Second-order bounds on the dipole moment μ_z of HBeBr

HBeBr is linear, in the order H–Be–Br along z. It has Be–H = 1.32 Å and Be–Br = 1.97 Å. Ĥ is the Coulomb Hamiltonian of 10 electrons (30 more are frozen) in 9 orbitals: 8σ² 9σ² 10σ² 4π⁴ of Hartree–Fock (RHF) in cc-pVDZ, and the 4 virtual combinations closest to the ANO-RCC-MB space. Its rounded integrals define a finite-basis problem, not the continuum one. Energies are in Eh, with totals counted from E(RHF) = −2587.669 Eh. The Fock levels are 8σ −1.006 (84% on Br), 9σ −0.514 (64% on Br), 10σ −0.476, 4π −0.431 (93% on Br), 5π 0.124 (93% on Be), 11σ 0.240 (68% on Be) and 12σ 0.691 (54% on Be). Percentages are uncertified weights of orbitals on atoms and, below, of vectors in excitations i → a of the RHF determinant (only the largest are listed).

ψ is the lowest of 1436 ¹A₁ states (in C₂v), and A is the dipole moment μ_z, Σqz over all charges q, about the centre of nuclear charge (in D). Operators are projected on these states. Enclose ⟨A⟩ in ψ with a width quadratic in the error of the trial states φ: configuration interaction truncated by excitation rank. A sharp floor under the second level may be used. Bounds are rounded outwards. Widths are taken from the printed bounds; other table entries, intermediate steps and diagnostics use unrounded values.

As exceptions, shares of the width and ratios quoted in the text come from the printed numbers. The bound s on the sine of φ's angle to ψ is rounded up.

The one-electron matrix of A has the rounded eigenvalues −4.23, −1.24 (×2), 0.71, 5.19, 8.33 (×2), 10.89, 14.8, and the frozen electrons add −21.31. Filling the unrounded ones from either end with 5 pairs gives A₋ = −23 ≤ A ≤ A₊ = 73.8. The second ¹A₁ level (92% 4π → 5π), rounded down, is β = 0.257. A verified Cholesky factorization of Ĥ − β plus a rank-one term proves that only ψ lies below it (this step needs the whole matrix, and is not timed below). Let E and a be the means in φ, r = (Ĥ − E)φ, σ = ‖r‖ and f = (A − a)φ. By Temple and Eckart, the sine of φ's angle to ψ is at most s = σ/√(σ² + (β − E)²).

For x ⊥ φ, subtracting [Ĥ, |x⟩⟨φ| − |φ⟩⟨x|] from A leaves ⟨A⟩ unchanged since ψ is an eigenstate (the hypervirial theorem). In φ, the mean becomes a′ = a − 2⟨r, x⟩ and the spread ρ = ‖f − Kx‖, where K is Ĥ − E projected off φ. Splitting ψ along and across φ then puts ⟨A⟩ between a′ ∓ 2sρ + s²(A∓ − a′ ∓ 2σ‖x‖), and solving Kx ≈ f removes the term linear in s.

CISDTQ has E = −0.0299 and σ = 0.007274, so s = 0.007274/√(0.007274² + 0.2869²) ≈ 0.0254. It has a = −0.2241, ‖f‖ = 6.228 and ⟨r, f⟩ = 0.000469. On f, K has mean 0.50024 and root mean square 0.52538, so the best multiple is x = (0.50024/0.52538²) f = 1.81 f, with ρ = 6.228×√(1 − (0.50024/0.52538)²) ≈ 1.90. With x minimizing ρ among m vectors f, Kf, …:
m | ms | ρ | ‖x‖ | a′ | 2sρ | lower | upper
0 | – | 6.23 | 0 | −0.2241 | 0.316 | −0.56 | 0.14
1 | 11 | 1.90 | 11.3 | −0.2258 | 0.0965 | −0.34 | −0.08
2 | 25 | 1.23 | 12.4 | −0.2228 | 0.0624 | −0.30 | −0.11
4 | 49 | 0.536 | 13.3 | −0.2244 | 0.0272 | −0.27 | −0.14
8 | 73 | 0.190 | 13.7 | −0.2242 | 0.00965 | −0.249 | −0.166
16 | 110 | 0.00525 | 13.8 | −0.2243 | 0.000266 | −0.240 | −0.176
32 | 180 | 1.64×10⁻⁶ | 13.8 | −0.2243 | 8.33×10⁻⁸ | −0.240 | −0.176

At m = 16 the bounds are −0.2243 − 0.000266 − 0.000643×(22.78 + 0.20) and −0.2243 + 0.000266 + 0.000643×(74.02 + 0.20). The two terms in ρ are then 0.83% of the width, against 90% at m = 0. The last x is 55% 4π → 5π, 31% 10σ → 11σ and 5.1% 9σ → 11σ, and its largest contributions to a′ − a are −0.00022 (9σ² 10σ² 4π → 5π 11σ² 12σ²), −0.00015 (9σ 10σ² 4π² → 5π² 11σ 12σ²) and 0.00012 (9σ 10σ 4π³ → 5π³ 11σ²).

Diagonalization gives −0.2242, from which these errors are counted. Each row uses the first m within 15% of its best width, and the last column divides its width by 0.425, the distance from RHF's −0.649 to the uncertified true −0.224 (A₋ or A₊ marks a bound no better than that):
φ | dimension | σ | s | error of a | of the last a′ | width at m = 0 | m used | lower | upper | relative width
RHF | 1 | 0.189 | 0.592 | −0.42 | 0.0029 | 51 | 2 | −13 | 30 | 100
CISD | 78 | 0.0474 | 0.164 | 0.012 | −0.0062 | 6.8 | 8 | −1.0 | 1.9 | 6.8
CISDT | 298 | 0.0306 | 0.107 | −0.016 | −0.0011 | 3.9 | 8 | −0.6 | 0.7 | 3.1
CISDTQ | 751 | 0.00727 | 0.0254 | 0.00013 | −0.00011 | 0.70 | 16 | −0.240 | −0.176 | 0.15
CISDTQ5 | 1163 | 0.00178 | 0.00621 | −0.00011 | −3.9×10⁻⁶ | 0.17 | 16 | −0.2252 | −0.2213 | 0.0092

From CISD to CISDTQ5, s falls 26-fold, the plain width 40-fold and the corrected one 740-fold. The RHF value, −0.64851, is first excluded by CISDT, and CISDTQ5 proves that correlation in this space raises ⟨A⟩ by 0.4233 to 0.4273 D. ⟨A⟩ is negative, as CISDTQ is the first to prove, so that the Br end is the negative one. Of the uncertified shift, 0.425, changes of occupation (chiefly 9σ −0.017, 10σ −0.021, 4π −0.017, 5π +0.023 and 11σ +0.022) supply 0.190. The other 0.235 is off-diagonal, A_pq times the density matrix, with its largest terms from 4π–5π (4×2.06×0.0396 ≈ 0.33), 10σ–11σ (2×2.97×(−0.0149) ≈ −0.089) and 9σ–10σ (2×6.07×(−0.00569) ≈ −0.069).

Changing Be–Br from 1.97 Å, with new orbitals, CISDTQ5 gives:
Be–Br | RHF | range | s | m | ρ | a′ | lower | upper
1.70 Å | 0.53 | [−21.9, 65.8] | 0.0064 | 16 | 0.0023 | 0.8860 | 0.8850 | 0.8887
2.30 Å | −2.16 | [−25, 84] | 0.0046 | 16 | 0.0070 | −1.5985 | −1.5991 | −1.5966
2.70 Å | −3.99 | [−27, 96] | 0.0021 | 32 | 6.0×10⁻⁵ | −3.03633 | −3.03643 | −3.03592
3.20 Å | −6.2 | [−30, 112] | 0.0021 | 32 | 0.00050 | −4.03867 | −4.03878 | −4.03819

So ⟨A⟩ falls at each step from 1.70 Å to 3.20 Å, and it has opposite signs at 1.70 Å and 1.97 Å.